Building the Kantorovich potential of four electrons on 7 sites of a face-centred cubic lattice

A finite lattice model has four electrons, at most one per site. With coordinates in units of 1/√2, the sites are A (0,2,0), B (0,1,1), C (2,1,1), D (1,1,2), E (3,1,2), F (2,2,2), G (1,0,3). The Coulomb pair energy 36/r is rounded to w = 36, 25, 21, 18, 16, 14 at squared distances r² = 1, 2, 3, 4, 5, 7. The mean occupations are ρ = A 0.7, B 0.8, C 0.5, D 0.6, E 0.4, F 0.4, G 0.6. A plan is a mixture of configurations (lists of occupied sites) with these means, and V is the least mean repulsion of any plan. No quantum state with these occupations has less.

The pair energies are
   B  C  D  E  F  G
A 36 21 21 14 18 14
B    25 36 16 21 21
C       36 36 36 21
D          25 36 36
E             36 21
F                21

Given any potential u on the sites, call a configuration's repulsion minus its sum of u its net energy. If c is the lowest of the 35 net energies, averaging gives V ≥ c + Σ u_i ρ_i. Start from u = 0. The lowest configuration is ABEG, so V ≥ c = 36 + 14 + 14 + 16 + 21 + 21 = 122.

If every lowest configuration has at most k electrons in a set S, but ρ(S) > k, raising u on S by δ gains δ(ρ(S) − k), until a fuller configuration ties. Each step scans many sets for an S with a large gain. It lists the configurations that are lowest, then one that ties with them soonest and its present net energy.
1. S = BCD has ρ = 1.9 but gets 1 from ABEG. ABCG has 2 there, at 138, so δ = 16. Now u = (0, 16, 16, 16, 0, 0, 0), c = 106, V ≥ 136.4.
2. S = DF has ρ = 1 but gets none from ABCG, ABEG. BCFG has 1 there, at 145 − 16 − 16 = 113, so δ = 7. Now u = (0, 16, 16, 23, 0, 7, 0), c = 106, V ≥ 143.4.
3. S = ADF has ρ = 1.7 but gets 1 from ABCG, ABEG, BCFG. ABFG has 2 there, at 131 − 16 − 7 = 108, so δ = 2. Now u = (2, 16, 16, 25, 0, 9, 0), c = 104, V ≥ 144.8.
4. S = BD has ρ = 1.4 but gets at most 1 from ABCG, ABEG, ABFG, ACFG, ADEG, BCFG. ABDE has 2 there, at 148 − 2 − 16 − 25 = 105, so δ = 1. Now u = (2, 17, 16, 26, 0, 9, 0), c = 103, V ≥ 145.2.
5. S = CD has ρ = 1.1 but gets at most 1 from ABCG, ABDE, ABEG, ABFG, ADEG, BCFG. ACDG has 2 there, at 149 − 2 − 16 − 26 = 105, so δ = 2. Now u = (2, 17, 18, 28, 0, 9, 0), c = 101, V ≥ 145.4.
6. S = ABDFG has ρ = 3.1 but gets 3 from ABCG, ABDE, ACDG, ADEG, BCFG. ABFG has 4 there, at 131 − 2 − 17 − 9 = 103, so δ = 2. Now u = (4, 19, 18, 30, 0, 11, 2), c = 95, V ≥ 145.6.

The lowest configurations can now be mixed into ρ, and such a plan attains the bound:
probability | configuration | repulsion | sum of u
0.4 | ABDE | 36 + 21 + 14 + 36 + 16 + 25 = 148 | 53
0.3 | BCFG | 25 + 21 + 21 + 36 + 21 + 21 = 145 | 50
0.2 | ACDG | 21 + 21 + 14 + 36 + 21 + 36 = 149 | 54
0.1 | ABFG | 36 + 18 + 14 + 21 + 21 + 21 = 131 | 36
Hence V = 0.4·148 + 0.3·145 + 0.2·149 + 0.1·131 = 145.6, which is 29.71 below the mean field, Σ_{i<j} w_ij ρ_i ρ_j = 175.31. Relative to that 29.71, the gap was 79% initially, 31% after step 1, 2.7% after step 3 and 0.67% after step 5.

A state with this density exceeds V by its mean net energy above c. The next configurations are ACFG (1 above), ABEG (2 above), ADFG (4 above), ACDE (6 above), BCEG (6 above) and ACEG (8 above). So any state with this density, quantum or classical, whose repulsion is at most 145.7 has at least 90% of its probability on the six lowest ones.